Weighted cluster bounds for the extended Hubbard model on a chain with triangles, four-rings and four sites per cell at n = 1

Spin-½ electrons move on an infinite one-dimensional lattice with sites A, B, C and D in each cell. Each cell's bonds, with the far end's cell offset in brackets, are of four types:
  α: A–B, A–B(1)
  β: B–C
  γ: B–D, D–B(1)
  δ: D–D(1)
Coordination numbers are 2 for A, 5 for B, 1 for C, and 4 for D.

  H = Σ_bonds [−t T_ij + V q_i q_j] + Σ_sites (U/2) q_i²,

with T_ij = Σ_σ (c†_iσ c_jσ + h.c.) and q_i = n_i − 1. Here t = 1, V = 3 and U = 1. There is n = 1 electron per site, and e is the ground-state energy per site. How well do clusters of 2 to 8 sites bound e from below?

Bounds are rounded outwards (lower ones down, upper ones up), and levels are rounded down unless marked “about”. Unless stated otherwise, gaps and percentages come from the printed numbers.

Single bonds. Sharing each site's terms equally among its bonds writes H as a sum of two-site operators h.
  α, 2 per cell (1 = A, 2 = B): h = −T_12 + 3 q_1 q_2 + 0.25 q_1² + 0.1 q_2². With N = 0 to 4 electrons the lowest levels are 3.35, 0.175 − 0.025√1609 ≥ −0.8279, −3.7241, 0.175 − 0.025√1609 ≥ −0.8279 and 3.35.
  β, 1 per cell (1 = B, 2 = C): h = −T_12 + 3 q_1 q_2 + 0.1 q_1² + 0.5 q_2². The levels are 3.6, 0.3 − 0.2√26 ≥ −0.7199, −1.2 − 0.4√34 ≥ −3.5324, 0.3 − 0.2√26 ≥ −0.7199 and 3.6.
  γ, 2 per cell (1 = B, 2 = D): h = −T_12 + 3 q_1 q_2 + 0.1 q_1² + 0.125 q_2². The levels are 3.225, −0.8876, −3.8217, −0.8876 and 3.225.
  δ, 1 per cell (1 = D, 2 = D): h = −T_12 + 3 q_1 q_2 + 0.125(q_1² + q_2²). The levels are 3.25, −0.875, −1.375 − 0.125√377 ≥ −3.8021, −0.875 and 3.25.
The minima add, so e ≥ [2 × (−3.7241) − 3.5324 + 2 × (−3.8217) − 3.8021]/4 ≥ −5.6066.

Upper bounds come from trial states. Uncorrelated sites, filled at random so as to minimize just the on-site terms, have energy 0. A Hartree–Fock state in a doubled cell (local spins up to 0.48, a net spin of 0.05 per site, densities that differ by up to 1.83 on equivalent sites) gives e ≤ −2.1472. Matrix-product states of bond dimension 16 and 40 give e ≤ −2.2160 and −2.2436. Large domains of trial states with densities 3/4 and 5/4 give e ≤ −2.7473. A gap is the distance from a lower bound to −2.7473, relative to the energy 2.7473 gained over the uncorrelated sites.

Anderson's clusters. Averaging a ground state over the lattice's symmetries keeps its energy and gives equivalent terms equal means. So if a cluster operator h has the same total coefficient, for each type of term, as one cell of H − μ Σ q_i, then 4e = ⟨h⟩, which is at least the lowest level λ of h over all sectors of particle number and Sᶻ. Each bound has its own best μ, and a cluster's means refer to a mixture of the lowest states of h with the right density. Several clusters (I, II, …) may share h, and then their λ add. In equal sharing, each of them counts once for every symmetric copy that it has per cell. The table gives the lower bound on e when each total is shared equally, and when the shares are optimized. Sites are named by position, so B1 is site B of cell 1.
row | sites | shape | bonds | largest sector | equal weights | optimized | gap | seconds
(a) | D0 B1 D1; A0 B0 C0 | triangle; path | 2γ 1δ; 1α 1β | 9 | −3.4737 | −3.4067 | 24% | <0.1
(b) | D0 B1 C1 D1; A0 B0 D0 B1 | triangle, one dangling site; 4-ring | 1β 2γ 1δ; 2α 2γ | 36 | −4.0132 | −3.2540 | 18% | 0.2
(c) | D0 B1 C1 D1; A0 B0 C0 B1 | triangle, one dangling site; path | 1β 2γ 1δ; 2α 1β | 36 | −3.3272 | −3.2132 | 17% | 0.2
(d) | A0 D0 B1 C1 D1 | triangle, two dangling sites | 1α 1β 2γ 1δ | 100 | −3.1384 | −3.1384 | 14% | <0.1
(e) | A0 B0 D0 B1 C1 D1 | triangle, 4-ring, one dangling site | 2α 1β 3γ 1δ | 400 | −3.3876 | −3.0505 | 11% | 0.4
(f) | A0 D0 A1 B1 C1 D1 | triangle, three dangling sites | 2α 1β 2γ 1δ | 400 | −3.0201 | −3.0201 | 9.9% | 0.2
(g) | D0 A1 B1 C1 D1 B2 D2 | two triangles, 4-ring, one dangling site | 2α 1β 4γ 2δ | 1225 | −3.0379 | −2.9827 | 8.6% | 2
(h) | A0 B0 D0 A1 B1 C1 D1 | triangle, 4-ring, two dangling sites | 3α 1β 3γ 1δ | 1225 | −3.3371 | −2.9982 | 9.1% | 2
(i) | A0 B0 D0 A1 B1 C1 D1 B2 | triangle, two 4-rings, one dangling site | 4α 1β 4γ 1δ | 4900 | −3.1460 | −2.9959 | 9.0% | 10
With equal weights (b), (e), (g), (h) and (i) each lose to some smaller cluster. Optimized, (g) with 7 sites beats every equal-weight row. At equal size, optimized (f) beats (e) despite having fewer bonds.

Number the sites as listed, from 1. Row (a) has bonds γ 12 23, δ 13 in I and α 12, β 23 in II. Its optimized weights, at μ = −0.08, round to
  h on I = −2(T_12 + T_23)/2 − T_13 − 1.86 q_2² + 0.5(q_1² + q_3²)/2 + 6(q_1 q_2 + q_2 q_3)/2 + 3 q_1 q_3 − 0.11 q_2 + 0.08(q_1 + q_3)/2.
  h on II = −2 T_12 − T_23 + 0.5 q_1² + 2.36 q_2² + 0.5 q_3² + 6 q_1 q_2 + 3 q_2 q_3 + 0.08 q_1 + 0.19 q_2 + 0.08 q_3.
With 0, 1, 2, … electrons the lowest levels are about 7.67, −0.11, −6.428, −6.443, −5.67, 0.32, 7.61 on I; 12.01, 0.01, −7.183, −6.10, −7.189, 0.35, 12.71 on II. The proved minima give e ≥ [−6.4428 − 7.1892]/4 = −3.4080. A separate certificate, not shown, has less rounded coefficients, and its own minima over all particle numbers give −3.4067.

Row (c) has bonds β 23, γ 12 24, δ 14 in I and α 12 14, β 23 in II. Its optimized weights, at μ = −0.03, round to
  h on I = −0.41 T_23 − 2(T_12 + T_24)/2 − T_14 − 0.93 q_2² + 1.2 q_3² + 0.5(q_1² + q_4²)/2 + 2.72 q_2 q_3 + 6(q_1 q_2 + q_2 q_4)/2 + 3 q_1 q_4 + 0.15 q_2 + 0.17 q_3 + 0.03(q_1 + q_4)/2.
  h on II = −1.5 T_12 − 0.5 T_14 − 0.59 T_23 + 0.5 q_1² − 1.32 q_2² + 2.75 q_4² − 0.7 q_3² + 2.43 q_1 q_2 + 3.57 q_1 q_4 + 0.28 q_2 q_3 + 0.03 q_1 − 0.03 q_2 − 0.09 q_4 − 0.14 q_3.
The levels are about 12.14, 3.26, −5.80, −6.798, −6.813, −6.815, −5.46, 4.26, 12.84 on I; 7.74, 0.55, −5.07, −5.81, −6.045, −6.057, −5.62, 0.10, 7.28 on II. The proved minima give e ≥ [−6.8153 − 6.0567]/4 = −3.2180. A separate certificate with less rounded coefficients gives −3.2132.

Row (e) has bonds α 12 14, β 45, γ 23 34 46, δ 36. Its optimized weights, at μ = −0.04, round to
  h = −0.65 T_12 − 1.35 T_14 − T_45 − 0.21 T_23 − 0.91 T_34 − 0.88 T_46 − T_36 + 0.5 q_1² + 0.4 q_2² + 0.1 q_4² + 0.5 q_5² + 0.27 q_3² + 0.23 q_6² + 0.7 q_1 q_2 + 5.3 q_1 q_4 + 3 q_4 q_5 − 0.18 q_2 q_3 + 3.2 q_3 q_4 + 2.98 q_4 q_6 + 3 q_3 q_6 + 0.04 q_1 − 0.07 q_2 + 0.11 q_4 + 0.04 q_5 + 0.03 q_3 + 0.01 q_6.
The levels are about 19.84, 4.86, −9.63, −10.80, −11.87, −12.197, −12.205, −12.207, −11.99, −10.98, −9.69, 5.01, 20.16. The proved minimum gives e ≥ −12.2067/4 ≥ −3.0517. A separate certificate with less rounded coefficients gives −3.0505.

Row (g) has bonds α 23 26, β 34, γ 13 35 56 67, δ 15 57. In its certificate, at μ = −0.06, h is the sum over rows of the coefficient times the average of the operators.
operators | equal share | mean at equal shares (uncertified) | optimized coefficient, rounded
T_ij on α bonds, total −2:
  T_23 | 1/2 | 0.43 | −1.29
  T_26 | 1/2 | 0.69 | −0.71
T_ij on γ bonds, total −2:
  T_13 | 1/4 | 0.22 | −0.85
  T_35 | 1/4 | 0.13 | −0.98
  T_56 | 1/4 | 0.19 | −0.15
  T_67 | 1/4 | 0.39 | −0.02
T_ij on δ bonds, total −1:
  T_15 | 1/2 | 1.29 | −0.72
  T_57 | 1/2 | 1.22 | −0.28
q_i² on B, total 0.5:
  q_3² | 1/2 | 0.91 | −0.28
  q_6² | 1/2 | 0.91 | 0.78
q_i² on D, total 0.5:
  q_1² | 1/3 | 0.59 | −0.22
  q_5² | 1/3 | 0.71 | 0.55
  q_7² | 1/3 | 0.60 | 0.17
q_i q_j on α bonds, total 6:
  q_2 q_3 | 1/2 | −0.84 | 5.43
  q_2 q_6 | 1/2 | −0.88 | 0.57
q_i q_j on γ bonds, total 6:
  q_1 q_3 | 1/4 | −0.39 | 1.57
  q_3 q_5 | 1/4 | −0.06 | 1.86
  q_5 q_6 | 1/4 | −0.06 | 1.4
  q_6 q_7 | 1/4 | −0.44 | 1.17
q_i q_j on δ bonds, total 3:
  q_1 q_5 | 1/2 | −0.35 | 1.56
  q_5 q_7 | 1/2 | −0.31 | 1.44
q_i on B, total 0.06:
  q_3 | 1/2 | 0.01 | 0.05
  q_6 | 1/2 | 0.02 | 0.01
q_i on D, total 0.06:
  q_1 | 1/3 | 0.03 | −0.03
  q_5 | 1/3 | −0.03 | 0.04
  q_7 | 1/3 | −0.03 | 0.05
The terms that leave no choice add −T_34 + 0.5 q_2² + 0.5 q_4² + 3 q_3 q_4 + 0.06 q_2 + 0.06 q_4.
The levels are about 19.76, 7.54, −4.75, −8.68, −11.10, −11.922, −11.924, −11.84, −11.937, −11.82, −10.84, −8.37, −4.41, 7.97, 20.24. The proved minimum gives e ≥ −11.9374/4 ≥ −2.9844. A separate certificate with less rounded coefficients gives −2.9827. Equal weights let ⟨q_5 q_6⟩ exceed ⟨q_6 q_7⟩ by 0.38, and the optimum brings both to about −0.36.

Reweighting (g) gains 0.0552, or 19% of its gap at equal weights. By the unrounded bounds of separate runs, reweighting only T_ij gives 30% of that gain, only q_i q_j gives 18%, only q_i² gives 6% and only q_i gives 1%. Reweighting all but T_ij gives 52%, all but q_i q_j gives 75%, all but q_i² gives 78% and all but q_i gives 98%.

The gap 0.2354 of (g) splits among the terms of H by the difference of their uncertified means:
term | coefficient per site | mean in the bound | in the best trial state | part of the gap
T_ij on α bonds | −0.5 | 0.50937 | 0.35583 | 0.0768
T_ij on β bonds | −0.25 | 0.44343 | 0.50754 | −0.0160
T_ij on γ bonds | −0.5 | 0.25516 | 0.13912 | 0.0580
T_ij on δ bonds | −0.25 | 1.12239 | 0.49310 | 0.1573
q_i² on A | 0.125 | 0.93314 | 0.96566 | 0.0041
q_i² on B | 0.125 | 0.92407 | 0.93008 | 0.0008
q_i² on C | 0.125 | 0.97102 | 0.95948 | −0.0014
q_i² on D | 0.125 | 0.64196 | 0.92319 | 0.0352
q_i q_j on α bonds | 1.5 | −0.88917 | −0.90975 | −0.0309
q_i q_j on β bonds | 0.75 | −0.91508 | −0.92035 | −0.0040
q_i q_j on γ bonds | 1.5 | −0.35539 | −0.00683 | 0.5228
q_i q_j on δ bonds | 0.75 | −0.11947 | −0.87581 | −0.5673

Result: −2.9827 ≤ e ≤ −2.7473, a gap of 8.6%. The lower bound comes from the separate certificate for row (g). The best single-domain mean-field energy found, −2.1472, is too high by 0.6001 to 0.8355.